Cutting a 12-site piece of the triangular lattice into fragments: lower bounds in the Hubbard model

The sites, with one orbital each, lie on a triangular grid:

   1
 2   3
   4       5   6
 7   8   9  10
  11  12

The 19 nearest-neighbour bonds are 1–2–3–4, 5–6, 7–8–9–10, 11–12, 1–3, 2–4, 4–7, 4–8, 5–9, 5–10, 6–10, 7–11, 8–11, 8–12 and 9–12. The Hamiltonian is H = −t Σ hᵢⱼ + U Σ nᵢ↑nᵢ↓, where hᵢⱼ = Σσ (c†ᵢσ cⱼσ + h.c.) hops along a bond. Here t = 1 and U = 2, so energies are in units of t.

We bound E₀, the lowest energy of this finite lattice model with 11 electrons, using interacting pieces of at most six sites.

Bounds are rounded outwards (lower ones down, upper ones up), unless marked “about”. Gaps and percentages come from the printed numbers.

From above, the best determinant found gives −12.513 and a Lanczos vector of spin 1/2 over 731,808 determinants gives E₀ ≤ −13.076, with a hopping energy of −16.9. For a lower bound, put xᵢ = nᵢ − 1 and qᵢ = xᵢ²/2. Since Σxᵢ = −1, the on-site terms equal 2Σqᵢ − 1, and any multiple μ(Σxᵢ + 1) can be subtracted. If H is cut into pieces, E₀ is at least the sum of their lowest eigenvalues, each taken over all electron numbers N and spins S (Anderson's bound).

Start with the triangles. Each term is shared equally among those of the eight pieces that contain it. Here μ = 0.6, which leaves a constant of −1.6. Like pieces share a row.

piece | how many | N, S | energy ≥
−(h₁₂ + h₁₃) − 0.5h₂₃ + 2q₁ + q₂ + q₃ − 0.6x₁ − 0.3(x₂ + x₃) | 2 | 3, 1/2 | −2.067
−0.5h₂₃ − (h₂₄ + h₃₄) + q₂ + q₃ + q₄ − 0.3(x₂ + x₃ + x₄) | 2 | 3, 1/2 | −2.296
−(h₄₇ + h₄₈) − 0.5h₇₈ + q₄ + q₇ + 0.5q₈ − 0.3(x₄ + x₇) − 0.15x₈ | 2 | 2, 0 | −2.477
−0.5(h₇₈ + h₈,₁₁) − h₇,₁₁ + q₇ + q₁₁ + 0.5q₈ − 0.3(x₇ + x₁₁) − 0.15x₈ | 2 | 2, 0 | −1.872

So E₀ ≥ −1.6 − 2×2.067 − 2×2.296 − 2×2.477 − 2×1.872 = −19.024. The pieces' ground states disagree: ⟨h₂₃⟩ is 0.04 in {1, 2, 3} but 0.13 in {2, 3, 4} (the symmetry-averaged trial state has 1.39), and ⟨q₈⟩ is 0.293 in {4, 7, 8} but 0.335 in {8, 11, 12} (the trial state has 0.230). Moving a little of a term to the piece where it contributes the higher energy raises the sum.

The next table tunes the shares, then adds a free-electron piece that spans the whole graph (its minimum is −Σ|one-electron levels|), and then lets overlapping pieces trade terms Sᵢ·Sⱼ, xᵢxⱼ and longer hops that cancel in the sum. Each entry has its own tuned μ. A piece that lies inside a larger one is dropped.

pieces | how many | sites in each | equal | tuned | free piece | trades | gap/hopping energy | seconds
bonds | 19 | 2 | −31.18 | −30.94 | −16.61 | −16.61 | 21% | 1.1
stars (a site and its neighbours) | 5 | 4–6 | −15.44 | −14.17 | −13.94 | −13.59 | 3.0% | 5.7
connected triples | 29 | 3 | −22.53 | −18.47 | −15.18 | −15.09 | 12% | 3.5
triangles | 8 | 3 | −18.99 | −18.87 | −15.19 | −15.19 | 13% | 0.8
connected sets of four | 46 | 4 | −22.37 | −14.41 | −14.12 | −13.91 | 4.9% | 8.6
fused triangles (joined in pairs where they share a bond) | 5 | 4 | −14.96 | −14.47 | −14.12 | −13.91 | 4.9% | 0.7

For the stars, the three steps remove 54%, 10% and 15% of the equal shares' gap. Without the free piece, the tuned bonds, connected triples and triangles do worse than simply dropping U, which gives about −17.61.

Here is a whole certificate on the stars, with the shares from the column “free piece” rounded. Here μ = 0.4, which leaves a constant of −1.4. Two pieces are left with no terms. Copies are images under the symmetries of H. A piece's slack is its mean in the symmetry-averaged trial state less its bound.

piece | copies | N, S | energy ≥ | slack
−0.8(h₁₂ + h₁₃) − 0.7h₂₃ − 0.6(h₂₄ + h₃₄) + 2(q₁ + q₂ + q₃) + q₄ − 0.3x₁ − 0.1(x₂ + x₃) | 2 | 3, 1/2 | −1.955 | 0.148
−0.5(h₄₇ + h₄₈ + h₈₉ + h₉,₁₂) − 0.7(h₇₈ + h₇,₁₁ + h₈,₁₁ + h₈,₁₂ + h₁₁,₁₂) + q₄ + q₉ + 2(q₇ + q₈ + q₁₁ + q₁₂) − 0.2(x₇ + x₁₂) − 0.3x₁₁ | 1 | 6, 0 | −3.039 | 0.345
−0.2(h₁₂ + h₁₃ + h₅₆ + h₆,₁₀) − 0.3(h₂₃ + h₅,₁₀ + h₇₈ + h₇,₁₁ + h₈,₁₁ + h₈,₁₂ + h₁₁,₁₂) − 0.4(h₂₄ + h₃₄ + h₅₉ + h₉,₁₀) − 0.5(h₄₇ + h₄₈ + h₈₉ + h₉,₁₂) − 0.1(x₁ + x₆ + x₁₁) − 0.3(x₂ + x₃ + x₅ + x₁₀) − 0.4(x₄ + x₈ + x₉) − 0.2(x₇ + x₁₂) | 1 | free | −5.648 | 0.280

So E₀ ≥ −1.4 − 2×1.955 − 3.039 − 5.648 = −13.997. The slacks of all copies add up to 0.921, which is this certificate's gap, and 37% of that lies in the piece on {4, 7, 8, 9, 11, 12}. The best entry in the table of all the cuts gives −13.59 ≤ E₀ ≤ −13.076.